Ground-state phase diagram of the Ising model on the Shastry–Sutherland lattice

The infinite Shastry–Sutherland lattice has sites (1,−2), (−2,−1), (2,1), (−1,2), repeated with periods (6,0) and (0,6), with metric R² = x² + y². Each site has a spin σ = ±1, and H = Σ J σᵢσⱼ, counting each pair once, with couplings labelled by symmetry class.

class | R² | example | pairs per site
1 | 8 | (4,−1) to (2,1) | 1/2
2 | 10 | (2,1) to (−1,2) | 2
4 | 32 | (1,−2) to (5,2) | 1/2
7 | 58 | (−5,−2) to (2,1) | 2

Bound the ground-state energy per site, E₀, for all real J₁, J₂, J₄ and J₇.

With spatial averages C = ⟨σᵢσⱼ⟩, the energy per site is E = (1/2)J₁C₁ + 2J₂C₂ + (1/2)J₄C₄ + 2J₇C₇. An inequality that holds in every state of a small cluster can be averaged over all the cluster's symmetry images. That makes it a linear constraint on these moments in any configuration, periodic or not. Below, a, b, c, … are the values on a cluster's sites, in order, and brackets give the classes of their pairs.

On the triangle a (1,−2), b (2,1), c (5,2) [ab, bc in class 2; ac in 4], ⟨(a−b+c)²⟩ = 3 − 4C₂ + 2C₄ ≥ 1, as the sum is odd, so L₁ = 1 − 2C₂ + C₄ ≥ 0.
On the triangle a (1,−2), b (2,1), c (−2,5) [ab in 2; bc in 4; ac in 7], (a−b+c)² ≥ 1 gives L₂ = 1 − C₂ − C₄ + C₇ ≥ 0.
On (1,−2), (5,2), (−2,5) [ab in 4; ac, bc in 7], (a+b−c)² ≥ 1 gives L₃ = 1 + C₄ − 2C₇ ≥ 0.
On the sites of L₃, (a+b+c)² ≥ 1 gives L₄ = 1 + C₄ + 2C₇ ≥ 0.
On the sites of L₂, (a+b−c)² ≥ 1 gives L₅ = 1 + C₂ − C₄ − C₇ ≥ 0.
On the sites of L₁, (a+b+c)² ≥ 1 gives L₆ = 1 + 2C₂ + C₄ ≥ 0.
On (2,1), (−1,2), (1,4) [bc in 1; ab, ac in 2], (b+c−a)² ≥ 1 gives L₇ = 1 + C₁ − 2C₂ ≥ 0.
On the sites of L₇, (a+b+c)² ≥ 1 gives L₈ = 1 + C₁ + 2C₂ ≥ 0.

These, with the obvious 1 − C₁ ≥ 0, enclose a polytope with 11 vertices. As E is linear, its least value at a vertex bounds E₀ from below.

vertex | k with Lₖ = 0 | C₁ | C₂ | C₄ | C₇ | E
I | 1, 2, 3, 5, 7 | 1 | 1 | 1 | 1 | (J₁ + 4J₂ + J₄ + 4J₇)/2
II | 2, 4, 5, 6, 8 | 1 | −1 | 1 | −1 | (J₁ − 4J₂ + J₄ − 4J₇)/2
III | 1, 3, 4, 6, 7, 8 | −1 | 0 | −1 | 0 | (−J₁ − J₄)/2
IV | 1, 3, 4, 6 | 1 | 0 | −1 | 0 | (J₁ − J₄)/2
V | 1, 2, 4, 7 | 0 | 1/2 | 0 | −1/2 | J₂ − J₇
VI | 3, 5, 6, 8 | 0 | −1/2 | 0 | 1/2 | J₇ − J₂
VII | 2, 5, 7, 8 | −1 | 0 | 1 | 0 | (J₄ − J₁)/2
VIII | 3, 5, 7, 8 | −1 | 0 | 1/3 | 2/3 | (J₄ + 8J₇ − 3J₁)/6
IX | 2, 4, 7, 8 | −1 | 0 | 1/3 | −2/3 | (J₄ − 3J₁ − 8J₇)/6
X | 1, 2, 4 | 1 | 1/2 | 0 | −1/2 | (J₁ + 2J₂ − 2J₇)/2
XI | 3, 5, 6 | 1 | −1/2 | 0 | 1/2 | (J₁ − 2J₂ + 2J₇)/2

Periodic structures realize these:
I: σ = +1 everywhere.
II: σ = −1 only where x ≡ 0 mod 2 (4-site cell).
III: σ = −1 only where x ≡ 2 mod 3 (4-site cell).
IV: σ = −1 only where y ≡ 1, 2, 4, 11 mod 12 (8-site cell).
V: σ = −1 only where y ≡ 1, 2, 4, 5 mod 12 (8-site cell).
VI: σ = −1 only where y ≡ 1, 5, 8, 10 mod 12 (8-site cell).
VII: σ = −1 only where y ≡ 0, 3 mod 4 (8-site cell).
VIII: σ = −1 only where y ≡ 1, 4, 5, 8, 11, 16 mod 18 (12-site cell).
IX: σ = −1 only where y ≡ 1, 2, 5 mod 9 (12-site cell).
X: σ = −1 only where x − y ≡ 1, 3, 5, 7, 9, 11 mod 24 (16-site cell).
XI: σ = −1 only where x − y ≡ 1, 5, 7, 11, 15, 21 mod 24 (16-site cell).

As all 11 are realized, the bound is always exact. A realized vertex is a ground state wherever no adjacent vertex (in brackets) is lower, for example:
IX: 3J₁ + J₄ ≥ 6J₂ + 2J₇ (II), 2J₇ ≥ J₄ (III), 3J₁ + 6J₂ + 2J₇ ≥ J₄ (V), J₄ + 4J₇ ≥ 0 (VII).
X: 2J₂ + J₄ + 6J₇ ≥ 0 (I), J₄ ≥ 6J₂ + 2J₇ (II), 2J₇ ≥ 2J₂ + J₄ (IV), J₁ ≤ 0 (V).
XI: 6J₂ + J₄ + 2J₇ ≥ 0 (I), J₄ ≥ 2J₂ + 6J₇ (II), 2J₂ ≥ J₄ + 2J₇ (IV), J₁ ≤ 0 (VI).

The last table starts from the box in which each moment has its own range, and admits the Lₖ by cluster size. It counts the region's vertices and those that a structure realizes. The searches whose results were kept took 0.3 s.

inequalities | vertices | realized | relative volume
none | 16 | 2 | 8.47
up to 3 sites | 11 | 11 | 1.00